Confining the equilibrium size of ³B₂ in two electrons on three charges 3/4 (isosceles triangle with apex angle 90°)

Two electrons move in the continuum around fixed point charges: X(1) and X(3) are each a distance R from X(2), at an angle of 90°. In atomic units Ĥ = h₁ + h₂ + 1/r₁₂ + C/R, with h = −∇²/2 − (3/4)/r_X(1) − (3/4)/r_X(2) − (3/4)/r_X(3). Here C/R is the centres' exact repulsion, so C is 2·(9/16)/1 + (9/16)/1.414 ≈ 1.523. The point group is C2v, with X(1) at (0, 0.71, −0.24)R, X(2) at (0, 0, 0.47)R and X(3) at (0, −0.71, −0.24)R. E(R) is the lowest level in ³B₂ (transforming like y). Where is its minimum, with the shape held fixed?

Bounds are rounded outwards (lower ones down, upper ones up), C is rounded down in the bound for small R, and each chord's constant term comes from its rounded slope. Gaps and percentages come from the printed numbers, and the gaps are rounded up.

At each size, h is replaced by certified lower bounds on its levels, and 1/r₁₂ by the smaller (Q r₁₂ Q)⁻¹ on a set Q of orbital pairs. That is Bazley's lower bound on E, and it also gives a ρ below the next level. A normalized ψ of K correlated Gaussians gives the upper bound λ, with residual r = (Ĥ − λ)ψ. For a shift c that makes Ĥ + c positive, (Ĥ − E)(Ĥ − ρ)/(Ĥ + c) ≥ 0. This weighted form of Temple's inequality puts E within the gap μ(ρ + c)/(ρ − λ) of λ, for a certified μ ≥ ⟨r|(Ĥ + c)⁻¹|r⟩, rounded up far enough to cover the rounding of λ. An uncertified scan with a small basis locates the well and guides the choice of sizes. At R = 2.85, where ρ = −0.461 and c = 2.056:

K | λ | weighted gap
8 | −0.6995 | 0.00964·1.595/0.2385 ≤ 0.0645
16 | −0.7030 | 0.00194·1.595/0.2420 ≤ 0.0128
32 | −0.70377 | 0.000271·1.595/0.24277 ≤ 0.00179
64 | −0.703870 | 3.82×10⁻⁵·1.595/0.242870 ≤ 0.000251
128 | −0.7038826 | 4.08×10⁻⁶·1.595/0.2428826 ≤ 0.0000268
256 | −0.70388382 | 5.90×10⁻⁷·1.595/0.24288382 ≤ 0.00000388

The well's lowest upper bound is U = −0.70388382, at R = 2.85. Other sizes, each with its own c, can do with fewer Gaussians where they lie well above that:

R | Bazley | ρ | K | λ | weighted gap | best lower bound L | seconds
1 | −0.3009 | −0.145 | 8 | −0.289 | 0.0142·3.233/0.144 ≤ 0.319 | −0.3009 | 12
1.9 | −0.6617 | −0.427 | 16 | −0.6564 | 0.00236·1.962/0.2294 ≤ 0.0202 | −0.6617 | 10
2.5 | −0.7029 | −0.462 | 64 | −0.699568 | 3.72×10⁻⁵·1.659/0.237568 ≤ 0.000260 | −0.699828 | 12
2.73 | −0.7062 | −0.463 | 128 | −0.7034054 | 4.41×10⁻⁶·1.61/0.2404054 ≤ 0.0000296 | −0.7034350 | 19
2.813 | −0.7068 | −0.461 | 256 | −0.70382903 | 6.16×10⁻⁷·1.588/0.24282903 ≤ 0.00000403 | −0.70383306 | 61
2.84 | −0.7064 | −0.461 | 256 | −0.70387664 | 5.62×10⁻⁷·1.593/0.24287664 ≤ 0.00000369 | −0.70388033 | 70
2.85 | −0.7063 | −0.461 | 256 | −0.70388382 | 5.90×10⁻⁷·1.595/0.24288382 ≤ 0.00000388 | −0.70388770 | 64
2.875 | −0.7068 | −0.461 | 256 | −0.70387801 | 4.90×10⁻⁷·1.58/0.24287801 ≤ 0.00000319 | −0.70388120 | 54
2.9 | −0.7071 | −0.460 | 256 | −0.70383927 | 5.72×10⁻⁷·1.585/0.24383927 ≤ 0.00000372 | −0.70384299 | 74
2.98 | −0.7059 | −0.460 | 128 | −0.7035089 | 4.34×10⁻⁶·1.56/0.2435089 ≤ 0.0000279 | −0.7035368 | 32
3.25 | −0.7033 | −0.464 | 64 | −0.700521 | 3.25×10⁻⁵·1.518/0.236521 ≤ 0.000209 | −0.700730 | 19
4.1 | −0.6829 | −0.530 | 16 | −0.6807 | 0.00195·1.369/0.1507 ≤ 0.0178 | −0.6829 | 11
6.5 | −0.6297 | −0.588 | 8 | −0.6240 | 0.00886·1.308/0.0360 ≤ 0.3220 | −0.6297 | 8.9
13 | −0.5884 | −0.583 | 8 | −0.58802 | 0.000390·1.43/0.00502 ≤ 0.11110 | −0.5884 | 24
27 | −0.5752 | −0.573 | 8 | −0.57461 | 0.000372·1.501/0.00161 ≤ 0.34682 | −0.5752 | 22

Scaling lengths by R turns R²Ĥ into a kinetic energy plus R times a fixed potential, so R²E is concave and lies above its chords. Between sizes a and b, R²(E − U) is therefore at least its own chord less |U|(R − a)(b − R). Give each size with L > U the reach w = R√((L − U)/|U|), rounded down. By Cauchy–Schwarz, E stays above U between two sizes whose reaches add up to more than the step between them:

R | L − U | w | w + next w, against the step
1 | 0.40298382 | 0.756 | 1.221 > 0.9
1.9 | 0.04218382 | 0.465 | 0.654 > 0.6
2.5 | 0.00405582 | 0.189 | 0.2579 > 0.23
2.73 | 0.00044882 | 0.0689 | 0.0927 > 0.083
2.813 | 0.00005076 | 0.0238 | 0.03012 > 0.027
2.84 | 0.00000349 | 0.00632 | —
2.85 | −0.00000388 | no reach | —
2.875 | 0.00000262 | 0.00554 | 0.02754 > 0.025
2.9 | 0.00004083 | 0.022 | 0.0881 > 0.08
2.98 | 0.00034702 | 0.0661 | 0.2831 > 0.27
3.25 | 0.00315382 | 0.217 | 0.924 > 0.85
4.1 | 0.02098382 | 0.707 | 2.817 > 2.4
6.5 | 0.07418382 | 2.11 | 7.37 > 6.5
13 | 0.11548382 | 5.26 | 16.76 > 14
27 | 0.12868382 | 11.5 | —

For small R, uniting the centres and dropping the electrons' repulsion (1s 2s, charge 9/4) gives E ≥ −3.1640625 + 1.5227/R, which is at least −0.63 up to R = 0.6. Its reach there is 0.194, and 0.95 > 0.4 joins it to R = 1. For large R, the lowest level of h is above −0.3371 at R = 27 and never falls on stretching (Lieb and Simon), so from there on E ≥ −0.6742 > U. Over all R, then, E is lowest between R = 2.84 and 2.875 (±0.61%). The chords there, rounded down to R²E ≥ 5.71420846 − 4.01106537R and 5.76135501 − 4.02760802R, keep E above −0.7038878 and −0.7038981, so that minimum is in [−0.7038981, −0.70388382]. The minimum is between 0.14138382 and 0.1413981 below separated centres with one 1s electron on a charge 3/4 and one 1s electron on another charge 3/4 (−9/32 − 9/32 = −0.5625), a depth known to ±0.0050%. Other ways of breaking up, or of changing shape, may lie lower. Bazley's bounds alone first exceed U at R = 2.5 and 3.25, going outwards.